Two-electron density-matrix bounds for formaldehyde oxide (H₂COO) with O1–O2 at 2.6 Å, (8e, 8o)

The model geometry is planar Cs, with these bond lengths in Å: C–O1 1.26; O1–O2 1.30; C–H1 1.09; C–H2 1.08. Angles: O2–O1–C 121°, H1–C–O1 119°, H2–C–O1 116°. Dihedral: H1–C–O1–O2 0°. From there O1–O2 is set to 2.6 Å, the pieces moving rigidly. H is the Coulomb Hamiltonian of 8 electrons in the 8 natural orbitals of a ¹A′ CASSCF/cc-pVDZ solution, with 8 inner orbitals (7 a′, 1 a″) kept full. This finite model is defined by its integrals in double precision, and its lower bounds say nothing about the continuum.

Orbitals (Cs labels; main atomic weights; outer means beyond the valence shells):
1 (a′): σ(C–H2); O1 2p 33%, C 2p 27%, H2 1s 22%
2 (a′): mixed; O1 2p 68%, H2 1s 16%
3 (a′): σ(C–O1); O1 2p 55%, C 2p 33%
4 (a″): π(C–O1); O1 2p 64%, C 2p 36%
5 (a″): π*(C–O1); C 2p 60%, O1 2p 35%
6 (a′): σ*(C–O1); C 2s 27%, C 2p 26%, O1 2p 22%
7 (a′): σ*(C–H2); C 2p 34%, H2 1s 31%, non-valence 24%
8 (a′): partly outer

The determinant Φ with occupations |22220000⟩ lies at −188.5358 hartree. E is H's lowest singlet eigenvalue, in millihartree (mEh) from there, and −E will be called the correlation energy. How closely does each positivity condition bound E, and what does it forbid?

Energy bounds are rounded outwards (lower ones down, upper ones up). The gaps and percentages that follow come from the printed numbers, and are rounded down where marked ≥.

⟨H⟩ is linear in the one- and two-electron density matrices (the moments), so its minimum under conditions that every state obeys is a lower bound, here certified in interval arithmetic. The minimizing moments are called the optimum. With annihilators a, occupations n = a†a and their total N, ⟨B†B⟩ ≥ 0 for any linear combination B of monomials aa (D), a†a† (Q) or a†a (G). For aaa (T1) or a†aa (T2), the three-electron terms cancel in ⟨B†B + BB†⟩ ≥ 0. The moments are spin-invariant, and obey the sum rules ⟨X(N − 8)⟩ = ⟨XS_z⟩ = 0 for X = 1 or a†a. So the 8 electrons form 10 singlet and 18 triplet pairs, as do the 8 holes. The 616 distinct moments fill blocks of these sizes.
operators | A′ | A″
D, Q, spin 0 | 24 | 12
D, Q, spin 1 | 16 | 12
G, spin 0 | 40 | 24
G, spin 1 | 40 | 24
T1, spin 1/2 | 94 | 74
T1, spin 3/2 | 26 | 30
T2, spin 1/2 | 288 | 224
T2, spin 3/2 | 120 | 104

H couples Φ by V = 190 mEh to a function with occupations |22202000⟩ that lies Δ = 872 above it, so those two alone reach about Δ/2 − √(V² + Δ²/4) = −40. Full CI (924 ¹A′ functions) gives a state Ψ with the leading weights |22220000⟩ 0.935, |22202000⟩ 0.024, |22111100⟩ 0.0090, |22020200⟩ 0.0030, |21211010⟩ 0.0029, |11220011⟩ 0.0028 and occupations 1.984, 1.979, 1.973, 1.930, 0.071, 0.027, 0.022, 0.014. Ψ proves E ≤ −136.708 and is numerically exact, so a lower bound's gap to that is its own slack. Among cheaper upper bounds, CISD (87 functions) gives −128.6, CISDT (299 functions) gives −129.1 and CISDTQ (625 functions) gives −136.527.

In the ladder, Pauli caps each spin orbital at one electron. An eigenvalue is the least value of a condition's mean square over B with coefficients of norm 1, and the last column has those below −10⁻⁵ of the next two conditions, at each optimum.
conditions | E ≥ | gap | gap over −E | seconds | eigenvalues
D | −5360 | 5223.292 | 3821% | 0.3 | Q −3.0, G −12
D+Pauli | −3665 | 3528.292 | 2581% | 0.3 | Q −1.0, G −5.5
DQ | −807 | 670.292 | 490% | 0.4 | G −1.4, T1 −0.28
DG | −151.77 | 15.062 | 11% | 0.6 | Q −0.032, T1 −0.030
DQG | −146.54 | 9.832 | 7.2% | 0.7 | T1 −0.0057, T2 −0.0073
DQG+T1 | −140.77 | 4.062 | 3.0% | 1.6 | T2 −0.0019
DQG+T2 | −137.187 | 0.479 | 0.35% | 8.4 | –
DQG+T1+T2 | −137.187 | 0.479 | 0.35% | 12 | –

D alone lets orbital 3 [σ(C–O1)] hold 2.69 electrons, and Pauli closes 32% of the D gap.

The D+Pauli optimum violates Q, for example on orbital 1 [σ(C–H2)]. For B = a†₁↑a†₁↓, B†B = (1−n₁↑)(1−n₁↓) = 1 − n₁↑ − n₁↓ + n₁↑n₁↓ has the mean 0.003 in Ψ, but −0.599 in that optimum. In all, Q closes 81% of the D+Pauli gap. Imposing this inequality alone gives E ≥ −3647, or 0.6% of the gain from Q.

The DQ optimum violates G, for example on orbitals 3 [σ(C–O1)], 4 [π(C–O1)], 5 [π*(C–O1)] and 6 [σ*(C–O1)]. Take B₁ = a†₅↑a₄↑, B₂ = a†₄↓a₅↓ and B₃ = a†₃↑a₆↑.
rounded mean of | Ψ | DQ
B₁†B₁ = n₄↑(1−n₅↑) = n₄↑ − n₄↑n₅↑ | 0.964 | 0.847
B₂†B₂ = (1−n₄↓)n₅↓ = n₅↓ − n₄↓n₅↓ | 0.034 | 0.127
B₃†B₃ = (1−n₃↑)n₆↑ = n₆↑ − n₃↑n₆↑ | 0.010 | 0.117
B₁†B₂ = a†₄↑a₅↑a†₄↓a₅↓ = a†₄↑a†₄↓a₅↓a₅↑ | −0.155 | −0.364
B₁†B₃ = a†₄↑a₅↑a†₃↑a₆↑ = −a†₃↑a†₄↑a₆↑a₅↑ | 0.038 | 0.336
B₂†B₃ = a†₅↓a₄↓a†₃↑a₆↑ = −a†₃↑a†₅↓a₆↑a₄↓ | −0.010 | 0.002
For B = B₁ + B₂ − B₃, the last column gives ⟨B†B⟩ = 0.847 + 0.127 + 0.117 − 2×0.364 − 2×0.336 − 2×0.002 = −0.313, against 0.642 in Ψ. In all, G closes 99% of the DQ gap. Imposing this 3×3 block alone gives E ≥ −785, or 3.3% of the gain from G. All of G on these 4 orbitals gives E ≥ −704, or 16% of that gain.

The DG optimum violates Q, for example on orbitals 2 [mixed], 4 [π(C–O1)] and 5 [π*(C–O1)]. Take B₁ = a†₅↑a†₅↓, B₂ = a†₄↑a†₄↓ and B₃ = a†₂↑a†₂↓.
rounded mean of | Ψ | DG
B₁†B₁ = (1−n₅↑)(1−n₅↓) = 1 − n₅↑ − n₅↓ + n₅↑n₅↓ | 0.955 | 0.953
B₂†B₂ = (1−n₄↑)(1−n₄↓) = 1 − n₄↑ − n₄↓ + n₄↑n₄↓ | 0.026 | 0.031
B₃†B₃ = (1−n₂↑)(1−n₂↓) = 1 − n₂↑ − n₂↓ + n₂↑n₂↓ | 0.004 | 0.005
B₁†B₂ = a₅↓a₅↑a†₄↑a†₄↓ = a†₄↑a†₄↓a₅↓a₅↑ | −0.155 | −0.168
B₁†B₃ = a₅↓a₅↑a†₂↑a†₂↓ = a†₂↑a†₂↓a₅↓a₅↑ | −0.017 | −0.044
B₂†B₃ = a₄↓a₄↑a†₂↑a†₂↓ = a†₂↑a†₂↓a₄↓a₄↑ | 0.003 | −0.005
For B = B₁ + 4B₂ + 4B₃, the last column gives ⟨B†B⟩ = 0.953 + 16×0.031 + 16×0.005 − 8×0.168 − 8×0.044 − 32×0.005 = −0.327, against 0.155 in Ψ. In all, Q closes 35% of the DG gap. Imposing this 3×3 block alone gives E ≥ −151.57, or 3.8% of the gain from Q. All of Q on these 3 orbitals gives E ≥ −151.53, or 4.6% of that gain.

The DQG optimum violates T1, for example on orbitals 1 [σ(C–H2)], 4 [π(C–O1)] and 5 [π*(C–O1)]. Take B₁ = a₄↑a₁↓a₁↑ and B₂ = a₅↓a₅↑a₄↑ (braces are anticommutators).
rounded mean of | Ψ | DQG
{B₁†, B₁} = n₁↑n₁↓n₄↑ + (1−n₁↑)(1−n₁↓)(1−n₄↑) = 1 − n₁↑ − n₁↓ − n₄↑ + n₁↑n₁↓ + n₁↑n₄↑ + n₁↓n₄↑ | 0.9542 | 0.9541
{B₂†, B₂} = n₄↑n₅↑n₅↓ + (1−n₄↑)(1−n₅↑)(1−n₅↓) | 0.0009 | −0.0001
{B₁†, B₂} = [n₄↑ + (1−n₄↑)]a†₁↑a†₁↓a₅↓a₅↑ = a†₁↑a†₁↓a₅↓a₅↑ | −0.0147 | −0.0293
The last column's −0.0001 for B₂ is already impossible, and the cross term makes it worse. For B = B₁ + 20B₂, ⟨B†B + BB†⟩ = 0.9541 − 400×0.0001 − 40×0.0293 = −0.2579, against 0.7262 in Ψ. In all, T1 closes 59% of the DQG gap. Imposing this 2×2 block alone gives E ≥ −146.52, or 0.3% of the gain from T1. All of T1 on these 3 orbitals gives E ≥ −146.51, or 0.5% of that gain.

The DQG optimum violates T2, for example on orbitals 3 [σ(C–O1)], 4 [π(C–O1)], 5 [π*(C–O1)] and 6 [σ*(C–O1)]. Take B₁ = a†₆↓a₅↓a₅↑ and B₂ = a†₃↑a₅↑a₄↑.
rounded mean of | Ψ | DQG
{B₁†, B₁} = n₅↑n₅↓(1−n₆↓) + (1−n₅↑)(1−n₅↓)n₆↓ = n₆↓ + n₅↑n₅↓ − n₅↑n₆↓ − n₅↓n₆↓ | 0.0326 | 0.0359
{B₂†, B₂} = (1−n₃↑)n₄↑n₅↑ + n₃↑(1−n₄↑)(1−n₅↑) | 0.0015 | 0.0001
{B₁†, B₂} = −[n₅↑ + (1−n₅↑)]a†₃↑a†₅↓a₆↓a₄↑ = −a†₃↑a†₅↓a₆↓a₄↑ | −0.0040 | −0.0046
In the last column the cross term's size exceeds the Cauchy–Schwarz limit √(0.0359×0.0001) = 0.0019. For B = B₁ + 5B₂, ⟨B†B + BB†⟩ = 0.0359 + 25×0.0001 − 10×0.0046 = −0.0076, against 0.0301 in Ψ. In all, T2 closes 95% of the DQG gap. Imposing this 2×2 block alone gains next to nothing. All of T2 on these 4 orbitals gives E ≥ −146.45, or 1.0% of the gain from T2.

T2 closes 88% of the DQG+T1 gap. Its eigenvalue −0.0019 at that optimum belongs to B = 0.59 n₄↑a₅↑ − 0.46 a†₄↓a₅↓a₄↑ − 0.17 n₂↓a₅↑ − 0.17 n₃↓a₅↑ − 0.16 n₇↑a₅↑ + …

The optima's moments, here and above, are uncertified. In this selection, n with no arrow counts both spins, and S is an orbital's spin.
rounded mean of | Ψ | DQG+T1+T2 | DQG+T1 | DQG | DQ
n₁ | 1.984 | 1.984 | 1.983 | 1.980 | 1.770
n₂ | 1.979 | 1.979 | 1.976 | 1.976 | 1.667
n₃ | 1.973 | 1.973 | 1.971 | 1.971 | 1.739
n₄ | 1.930 | 1.930 | 1.927 | 1.922 | 1.746
n₅ | 0.071 | 0.071 | 0.076 | 0.081 | 0.306
n₆ | 0.027 | 0.027 | 0.028 | 0.028 | 0.253
n₇ | 0.022 | 0.023 | 0.024 | 0.025 | 0.295
n₈ | 0.014 | 0.014 | 0.014 | 0.017 | 0.223
a†₅↑a†₅↓a₄↓a₄↑ | −0.155 | −0.155 | −0.160 | −0.165 | −0.364
a†₆↑a†₆↓a₃↓a₃↑ | −0.057 | −0.058 | −0.060 | −0.060 | −0.239
a†₇↑a†₇↓a₂↓a₂↑ | −0.043 | −0.044 | −0.046 | −0.050 | −0.268
S₄·S₅ | −0.011 | −0.011 | −0.011 | −0.010 | −0.001
S₃·S₆ | −0.009 | −0.009 | −0.009 | −0.009 | 0.005

So −137.187 ≤ E ≤ −136.708. CISD provably holds at least 128.6/146.54 ≥ 87.7% of the correlation energy by DQG, and 128.6/137.187 ≥ 93.7% by DQG+T1+T2.